Freezing one spin at a time: a lower bound for a C₁₂H₁₂ hydrocarbon with one heptagon in the Hubbard model

The molecule is C₁₂H₁₂, with the SMILES C=CC1=CC(=C)C=C(C=C)C=C1. Its 12 carbons, numbered in that order, have one π orbital each, and the 12 bonds are 1–2–3–4–5–6, 7–8–9–10, 11–12, 3–12, 5–7 and 8–11. The Hamiltonian is H = −t Σ hᵢⱼ + U Σ nᵢ↑nᵢ↓, where hᵢⱼ = Σσ (c†ᵢσ cⱼσ + h.c.) hops along a bond. Here t = 1 and U = 1, so energies are in units of t.

We bound E₀, the lowest energy of this finite lattice model with 12 π electrons, from below using only 12×12 matrices.

Bounds are rounded outwards (lower ones down, upper ones up), unless marked “about”. Gaps and percentages come from the printed numbers.

The Hückel levels are −2.244, −1.764, −1.541, −1, −0.694, −0.197, 0.396, 0.509, 1, 1.376, 2.061 and 2.098, so 12 free electrons close a shell below a gap of 0.593. Minimizing the one-body part and the interaction separately gives about −14.88. From above, the best determinant found gives −11.864 and a Lanczos vector of spin 0 over 853,776 determinants gives E₀ ≤ −12.117, a correlation energy of 0.253.

Every multiplet has a state with six electrons of each spin. Write H = H↑ + H↓, where H↑ has the up spins' one-body terms and half of the interaction. The down electrons don't move in H↑ (a Falicov–Kimball model), so its minimum is found by freezing them on six atoms, raising those by 0.5, and filling the lowest six levels. H↓ has the same minimum. There are 924 patterns, in 472 symmetry classes, and all were bounded in interval arithmetic in 0.03 s. These are the lowest eight and the highest two. A bond is cut if just one of its ends holds a frozen electron.

frozen on | equivalent patterns | bonds cut | moving electrons there | energy ≥
{1, 3, 5, 7, 9, 11} | 2 | 11 | 2.24 | −6.1550
{1, 3, 5, 8, 10, 11} | 2 | 11 | 2.26 | −6.1494
{1, 3, 5, 7, 10, 11} | 2 | 10 | 2.29 | −6.1469
{2, 3, 5, 7, 9, 11} | 2 | 10 | 2.33 | −6.1284
{1, 3, 7, 8, 10, 11} | 2 | 8 | 2.37 | −6.1260
{1, 3, 5, 8, 9, 11} | 2 | 10 | 2.34 | −6.1259
{1, 3, 7, 8, 9, 11} | 2 | 7 | 2.37 | −6.1242
{2, 3, 5, 8, 10, 11} | 2 | 10 | 2.34 | −6.1228
{1, 2, 3, 4, 5, 6} | 2 | 2 | 2.94 | −5.9344
{1, 2, 5, 6, 9, 10} | 1 | 4 | 2.94 | −5.9251

With {1, 3, 5, 7, 9, 11} frozen, the filled levels are −1.982, −1.533, −1.265, −0.781, −0.485 and −0.109, and the next is 0.645. No pattern cuts more than its 11 bonds. Before rounding, the filled levels add up to the table's first energy, so E₀ ≥ 2×(−6.1550) = −12.3100. That closes 93% of the distance from −14.88 to the upper bound and leaves 76% of the correlation energy.

Nothing yet makes the frozen and the moving electrons share one density, as the two spins do at Sᶻ = 0 in any multiplet. Adding Σ wᵢ(nᵢ↑ − nᵢ↓) to H↑ and subtracting it from H↓ leaves H unchanged, and keeps the halves mirror images. A moving electron now pays wᵢ and a frozen one −wᵢ. The table gives mean densities per spin and atom for the pattern above, each rounded on its own, and tuned values of w, with w₁ = 0.

equivalent atoms | frozen | moving | trial state | w
1, 10 | 1/2 | 0.49 | 0.50 | 0
2, 9 | 1/2 | 0.50 | 0.50 | 0
3, 8 | 1/2 | 0.48 | 0.49 | −0.01
4, 7 | 1/2 | 0.48 | 0.48 | −0.02
5 | 1 | 0.42 | 0.50 | 0.03
6 | 0 | 0.72 | 0.58 | 0.07
11, 12 | 1/2 | 0.48 | 0.49 | −0.02

lowest patterns now | bonds cut | filled levels' sum ≥ | Σw over the pattern | energy ≥
{1, 3, 6, 7, 9, 11} | 11 | −6.1044 | 0.02 | −6.1244
{1, 3, 5, 8, 10, 11} | 11 | −6.1341 | −0.01 | −6.1241
{1, 5, 6, 7, 9, 11} | 7 | −6.0629 | 0.06 | −6.1229
{1, 3, 5, 7, 9, 11} | 11 | −6.1406 | −0.02 | −6.1206
{2, 4, 5, 6, 7, 9} | 6 | −6.0600 | 0.06 | −6.1200
{2, 5, 6, 7, 9, 11} | 8 | −6.0551 | 0.06 | −6.1151

So E₀ ≥ 2×(−6.1244) = −12.2488, and the gap shrinks by 32%, to 52% of the correlation energy. For other U and electron numbers N the same steps give:

U | N | a lowest pattern at w = 0 | bonds cut | E₀ ≥ | with tuned w | E₀ ≤ (determinant)
−4 | 12 | {1, 3, 6, 7, 9, 11} | 11 | −31.616 | −31.595 | −29.222
0.5 | 12 | {1, 3, 5, 7, 9, 11} | 11 | −13.510 | −13.469 | −13.370
2 | 12 | {1, 3, 5, 7, 9, 11} | 11 | −10.335 | −10.283 | −8.920
4 | 12 | {1, 3, 5, 7, 9, 11} | 11 | −7.616 | −7.601 | −5.215
8 | 12 | {1, 3, 5, 7, 9, 11} | 11 | −4.785 | −4.783 | −2.714
16 | 12 | {1, 3, 5, 7, 9, 11} | 11 | −2.638 | −2.638 | −1.370
1 | 10 | {1, 4, 6, 7, 11} | 8 | −12.920 | −12.597 | −12.326
1 | 14 | {1, 2, 3, 5, 8, 9, 11} | 8 | −10.627 | −10.349 | −9.977